Lowest level of a polyomino of 13 squares with free and repulsive walls

· A · · ·
· B C D ·
E F G H I
J K L · ·
· M · · ·

In the union of these 13 unit squares, a particle has the energy ∫|∇ψ|² + ∮αψ², so that ∂ψ/∂n + αψ = 0 on the boundary. Here α = 5 along the right of M, the bottom of M and the right of L; and α = 0 (free, or Neumann) on every other wall. Bound the lowest eigenvalue λ, in the continuum. Then bound the probabilities of some well-occupied squares.

Bounds, including those on probabilities, are rounded outwards (lower ones down, upper ones up). Gaps and the probabilities' ranges come from the printed bounds.

A constant ψ gives λ ≤ (5×3)/13 = 15/13. Along a straight run of squares, the energy per unit probability is at least the lowest level of an interval with the same length and end coefficients.

direction | runs | length | α at the ends | level ≥
along x | A | 1 | 0, 0 | 0
along x | BCD | 3 | 0, 0 | 0
along x | EFGHI | 5 | 0, 0 | 0
along x | JKL | 3 | 0, 5 | 0.241
along x | M | 1 | 0, 5 | 1.726
along y | ABFKM | 5 | 0, 5 | 0.091
along y | CGL | 3 | 0, 0 | 0
along y | DH, EJ | 2 | 0, 0 | 0
along y | I | 1 | 0, 0 | 0

No square's two runs are cheaper than C's, so slicing gives only λ ≥ 0.

From above, try a piecewise bilinear ψ with these corner values:

 · 19 19  ·  ·  ·
 · 18 17 16 16  ·
13 14 14 14 15 16
12 11  9  6 15 16
11  7  3  0  ·  ·
 ·  1  0  ·  ·  ·

Summed over A to M, ∫|∇ψ|² = (16 + 76 + 40 + 16 + 28 + 106 + 276 + 310 + 6 + 84 + 208 + 270 + 168)/6 = 802/3 and ∫ψ² = (11998 + 8968 + 8392 + 8380 + 5638 + 5236 + 4296 + 5764 + 8652 + 3822 + 2128 + 864 + 354)/36 = 18623/9. The integral of ψ² is 46/3 where α = 5. So λ ≤ 3096/18623 ≤ 0.1663.

Hersch's method gives each shared edge its own number p, and adds p∫ψ² over that edge to the energy on one side and −p∫ψ² on the other, which changes nothing in total. Each square then separates into intervals with these Robin coefficients at their ends (α at walls), and λ is at least the lowest square's level. The table gives each interval's two coefficients and its ground state, with rounded constants and coordinates measured within the square, and adds up the exact levels, each rounded down.

square | x ends: ground state | y ends: ground state | level ≥
A | (0, 0): 1 | (0.11, 0): cos(0.326(1−y)) | 0.106
B | (0, −0.01): cosh(0.100x) | (0.27, −0.11): cos(0.352y − 0.65) | −0.011 + 0.123 = 0.112
C | (0.01, −0.05): cosh(0.203x + 0.049) | (0.16, 0): cos(0.390(1−y)) | −0.042 + 0.151 = 0.109
D | (0.05, 0): cos(0.222(1−x)) | (0.06, 0): cos(0.243(1−y)) | 0.049 + 0.058 = 0.107
E | (0, −0.07): cosh(0.268x) | (0.19, 0): cos(0.423(1−y)) | −0.072 + 0.178 = 0.106
F | (0.07, 0.09): cos(0.397x − 0.17) | (0.3, −0.27): sinh(0.225y + 0.97) | 0.157 − 0.051 = 0.106
G | (−0.09, −0.33): cosh(0.672x − 0.13) | (1.07, −0.16): cos(0.749y − 0.96) | −0.452 + 0.561 = 0.109
H | (0.33, −0.11): cos(0.414x − 0.67) | (0, −0.06): cosh(0.247y) | 0.171 − 0.062 = 0.109
I | (0.11, 0): cos(0.326(1−x)) | (0, 0): 1 | 0.106
J | (0, 0.35): cos(0.559x) | (0, −0.19): cosh(0.450y) | 0.312 − 0.203 = 0.109
K | (−0.35, 0.02): cosh(0.614(1−x) + 0.033) | (1.39, −0.3): sin(0.699y + 0.47) | −0.378 + 0.489 = 0.111
L | (−0.02, 5): sin(1.30(1−x) + 0.25) | (0, −1.07): cosh(1.26y) | 1.692 − 1.583 = 0.109
M | (0, 5): cos(1.31x) | (5, −1.39): sinh(1.26y + 0.26) | 1.726 − 1.597 = 0.129

Hence λ ≥ 0.106, set by A, E, F and I. Subdividing tightens this. Each row below uses the optimal p on its grid for the lower bound, and Rayleigh–Ritz with piecewise biquadratic functions for the upper one. Graded parts grow as 1:3:5:… from both ends.

parts per side | numbers p | functions | lower | upper | gap/upper | time
1 | 16 | 73 | 0.108 | 0.140 | 23% | 8 ms
2 equal | 84 | 249 | 0.119 | 0.135 | 12% | 20 ms
4 graded | 376 | 913 | 0.1269 | 0.1313 | 3.4% | 40 ms
8 graded | 1584 | 3489 | 0.1296 | 0.1308 | 0.92% | 0.1 s
16 graded | 6496 | 13633 | 0.13037 | 0.13067 | 0.23% | 0.7 s

Add a potential ±v where the ground state has probability P. As a trial state it gives λ(±v) ≤ λ ± vP, so with λ ≤ 0.13067, Hersch's lower bounds on λ(+v) and λ(−v) confine P.

place | v | λ(+v) ≥ | λ(−v) ≥ | proved range of P | best trial state
A | 0.05 | 0.13690 | 0.12270 | 12.4% to 16.0% | 14.2%
I | 0.05 | 0.13620 | 0.12336 | 11.0% to 14.7% | 12.8%
D | 0.1 | 0.14123 | 0.11798 | 10.5% to 12.7% | 11.6%
B | 0.1 | 0.14088 | 0.11872 | 10.2% to 12.0% | 11.1%